A two-dimensional donor with Rashba coupling, in a Zeeman field

In effective atomic units, H = ½p² + 2(σ_xp_y − σ_yp_x) − σ_z − 1/r, with Pauli matrices σ. Enclose E, the second level with J_z = L_z + σ_z/2 = 1/2, in the 2D continuum.

Bounds are rounded outwards (lower ones down, upper ones up), and each ε up to which W ≥ 0 is proved is rounded down. Gaps and percentages come from the printed numbers.

Without the attraction, H₀ has the lowest band ½p² − √((2p_y)² + (2p_x)² + 1²). At its minimum the spin makes an angle with the field whose cosine is 0.25, and the energy is E₀ = −2²/2 − 1²/8 = −2.125.

Giving 0.125p² to the attraction puts its second level in this sector, n = 3/2, at −(2/9)/0.25. Then the band of H₀ − 0.125p² starts at −2²/1.5 − 0.75·1²/8 = −265/96. Together, E ≥ −3.6494.

To prove E ≥ ε, show that H − ε has at most one negative eigenvalue. For a share t of the kinetic energy, write H − ε = [t(p² + λ²)/2 − 1/r] + W. The bracket is diagonal in the Sturmians, which are Coulomb functions with the common exponent λ and ⟨1/r⟩ = 1. Its entries are tλn − 1, with n = radial nodes + |m| + ½, so only the first few are negative. If W ≥ 0, then W ≥ WP(PWP)⁻¹PW for any projector P (Aronszajn), and with P on a few Sturmians that leaves a finite matrix.

Now P takes all Sturmians with n ≤ N. The upper bound is Rayleigh–Ritz's in the same shells, with its own λ, and both are checked in interval arithmetic.
N | functions | λ | t | lower | upper | gap/binding | seconds, given λ
3/2 | 3 | 1.9 | 0.25 | −3.27 | −1.2 | 4.5 | 0.009
5/2 | 5 | 2.3 | 0.17 | −2.97 | −2.06 | 2.0 | 0.01
9/2 | 9 | 2.3 | 0.12 | −2.72 | −2.45 | 0.59 | 0.009
13/2 | 13 | 2.3 | 0.104 | −2.621 | −2.551 | 0.15 | 0.01
19/2 | 19 | 2 | 0.11 | −2.5864 | −2.5781 | 0.018 | 0.009
27/2 | 27 | 2 | 0.11 | −2.58182 | −2.58149 | 7.2e-4 | 0.01
39/2 | 39 | 2 | 0.11 | −2.58165716 | −2.5816549 | 4.9e-6 | 0.01
55/2 | 55 | 2 | 0.11 | −2.5816561929 | −2.5816561906 | 5.0e-9 | 0.01
The binding energy obeys 0.4566561906 ≤ E₀ − E ≤ 0.4566561929, and relative gaps use its lower end. The earlier lower bound falls short of the best upper one by 234% (shared kinetic energy).

At N = 27/2 and λ = 2, a small t leaves more Sturmians with tλn < 1, and a large t makes W ≥ 0 fail sooner:
t | 1/(tλ) | W ≥ 0 is proved up to ε = | lower
0.01 | 50.0 | −2.1640 | none found
0.03 | 16.7 | −2.2432 | none found
0.06 | 8.33 | −2.3652 | −2.5829
0.11 | 4.55 | −2.5785 | −2.58182
0.22 | 2.27 | −3.1017 | −3.102

The best Ritz function's moments (uncertified) are ⟨1/r⟩ ≈ 0.820, ⟨r⟩ ≈ 1.66, ⟨σ_xp_y − σ_yp_x⟩ ≈ −1.85 and ⟨σ_z⟩ ≈ 0.318. The weights of abs(m) = 0 and 1 are 0.6588 and 0.3412.

Other levels, bounded the same way:
sector | level | lower | upper | level − E ≥ | ≤
J_z = −1/2 | 1 | −4.80116 | −4.80115 | −2.21951 | −2.21949
J_z = 3/2 | 1 | −3.10937 | −3.10933 | −0.52772 | −0.52767
J_z = −3/2 | 1 | −2.99829 | −2.99821 | −0.41664 | −0.41655
J_z = 1/2 | 1 | −5.45516 | −5.45515 | −2.87351 | −2.87349

Varying the Zeeman field:
Zeeman field | E₀ | binding at least | at most
0 | −2 | 0.41295 | 0.41297
0.5 | −65/32 | 0.42897 | 0.42899
1 | −2.125 | 0.45665 | 0.45666
2 | −2.5 | 0.54349 | 0.54350
4 | −4 | 0.58421 | 0.58422